Quantum Max Cut on an open chain of 5, with weights

On 5 qubits, hᵢⱼ = (1 − SWAPᵢⱼ)/2 projects on a singlet. Bound the top eigenvalue λ of Σ w hᵢⱼ over the 4 edges:
w = 3 on 1–2, 4–5
w = 1 on 2–3, 3–4

Bounds are rounded outwards (lower ones down, upper ones up). Percentages come from the printed bounds, and the share of λ that the matching achieves is rounded down.

Any state's score bounds λ from below. A maximum cut, {1,3,5} | {2,4}, takes every edge, and scores 8/2 as a product state. Singlets on the matching 1–2, 4–5 leave 1/4 on the other edges, and score 6 + 2/4 = 6.5.

From above, a star of d edges has Σh ≤ (d+1)/2, so the positive parts of 2⟨h⟩ − 1 form a fractional matching. Its dual, yᵢ + yⱼ ≥ w with y = 3 on {4}, 2 on {1} and 1 on {2} (0 elsewhere), gives λ ≤ (8 + 6)/2 = 7.

Squares of Hermitian operators are nonnegative, and expand by h² = h and {hᵢⱼ, hᵢₖ} = (hᵢⱼ + hᵢₖ − hⱼₖ)/2. Images are under (1 5)(2 4).
  (9 − 8h₁₂ − 2h₂₃)² = 81 − 72h₁₂ − 24h₂₃ − 8h₁₃, weight 1, 2 images
The weighted sum is ≥ 0, with constant 2×81 = 162. Dropping non-edges, each coefficient of −h should reach 24w:
  1–2, 4–5: 72
  2–3, 3–4: 24
So λ ≤ 162/24 = 6.75.

Diagonalization certifies 6.64298 ≤ λ ≤ 6.64299. Measured from the lower end, the stars are 5.4% off and these squares 1.6%. At level k of a hierarchy, a semidefinite program finds the best sum of squares of degree-k polynomials in Paulis or swaps:
  Pauli level 1 (6 moments): λ ≤ 8.0001, 20% off
  swap level 1 (15 moments): λ ≤ 6.64301, <0.001% off
  Pauli level 2 (15 moments): λ ≤ 6.64299, <0.001% off
  swap level 2 (15 moments): λ ≤ 6.64299, <0.001% off

Total spin 5/2 scores 0. For each lower total spin S, the top eigenvalue, and its bound from swap level 1 with ⟨hS²⟩ = S(S+1)⟨h⟩ imposed:
  S = 3/2, irrep [4,1], dimension 5 − 1 = 4: x/2 ≈ 3.396, where x² − 9x + 15 = 0; bound 3.396
  S = 1/2, irrep [3,2], dimension 10 − 5 = 5: x/2 ≈ 6.643, where x³ − 22x² + 123x − 96 = 0; bound 6.643
Only S = 1/2 has a bound reaching λ.

By the printed squares alone, the matching achieves 6.5/6.75 ≥ 96.2% of λ.